Free energy of the Blume–Emery–Griffiths model on the square lattice

The infinite square lattice has a site at each integer (x,y). Bonds join sites that differ by (1,0) or (0,1). Each site has a spin σ = +1, 0 or −1. The Boltzmann weight has a factor (2/5)^(σᵢσⱼ) · (2/3)^(σᵢ²σⱼ²) for each bond. Bound κ = lim Z^(1/N), where Z sums these weights on a rectangle of N sites with free boundaries. The free energy per site is −kT ln κ.

Bounds are rounded outwards (lower ones down, upper ones up). Gaps and percentages come from the printed numbers.

Let λₙ and μₙ be the growth factors of Z per row on an open strip and on a cylinder, with rows of n sites. Building Z column by column instead uses a matrix S that is symmetric, because the weights are mirror symmetric. Rayleigh's principle for S, with half of a strip as trial vector, gives κ^(n−m) ≥ λₙ/λₘ for odd m < n, and tr Sⁿ gives κⁿ ≤ μₙ for even n (Calkin–Wilf).

Each growth factor is the top eigenvalue of a transfer matrix T. Rows equivalent under spatial symmetry or exchanging + with − form one class. Entry (i, j) sums the weights of all rows of class j that can follow one of class i.

Strip of 1, on +, 0: 15T = [29 15; 30 15], so λ₁ = (22 + √499)/15 ≈ 2.9559.
Strip of 2, on ++, +0, +−, 00: 3375T = [2564 13050 5000 3375; 1740 13275 10875 3375; 800 13050 16025 3375; 1800 13500 11250 3375] maps (34, 43, 50, 44) to (1046826, 1322235, 1538100, 1352700), so 1352700/44 ≤ 3375λ₂ ≤ 1046826/34. Numerically, λ₂ ≈ 9.1129.
Cylinder of 2, joined both ways round, on ++, +0, +−, 00: 50625T = [10256 195750 125000 50625; 6960 199125 271875 50625; 3200 195750 400625 50625; 7200 202500 281250 50625] maps (29, 42, 53, 43) to (17320799, 25151340, 31724300, 25796925), so 17320799/29 ≤ 50625μ₂ ≤ 25796925/43. Numerically, μ₂ ≈ 11.827.

Each eigenvalue lies between a Rayleigh quotient and the largest ratio (Tv)ᵢ/vᵢ of a positive vector (Collatz–Wielandt), and what follows uses those enclosures unrounded, or the exact values. The table takes the best m, and gives the least gap so far in ln κ over the estimated entropy, Δ ≈ 0.51 per site.
n | m | κ ≥ | κ ≤ | gap/Δ | time
2 | 1 | 3.0829 | 3.4391 | 21% | <0.01 s
3 | 1 | 3.1113 | – | 20% | <0.01 s
4 | 3 | 3.1681 | 3.2660 | 6.0% | <0.01 s
5 | 3 | 3.1765 | – | 5.4% | <0.01 s
6 | 5 | 3.1963 | 3.2422 | 2.8% | <0.01 s
7 | 5 | 3.2004 | – | 2.5% | <0.01 s
8 | 7 | 3.2106 | 3.2358 | 1.5% | 0.07 s
9 | 7 | 3.2130 | – | 1.4% | 0.08 s
10 | 9 | 3.2191 | 3.2337 | 0.89% | 1 s
11 | 9 | 3.2206 | – | 0.80% | 0.7 s
12 | 11 | 3.2243 | 3.2329 | 0.52% | 12 s

Parity matters here: μ₃^(1/3) = 2.861 is below κ.

Altogether 1.1707 ≤ ln κ ≤ 1.1734. Averaging each interaction independently, like Pauling, gives κ ≈ 3 × (133/135)² = 2.9118, whose logarithm lies 20% of Δ below the lower bound.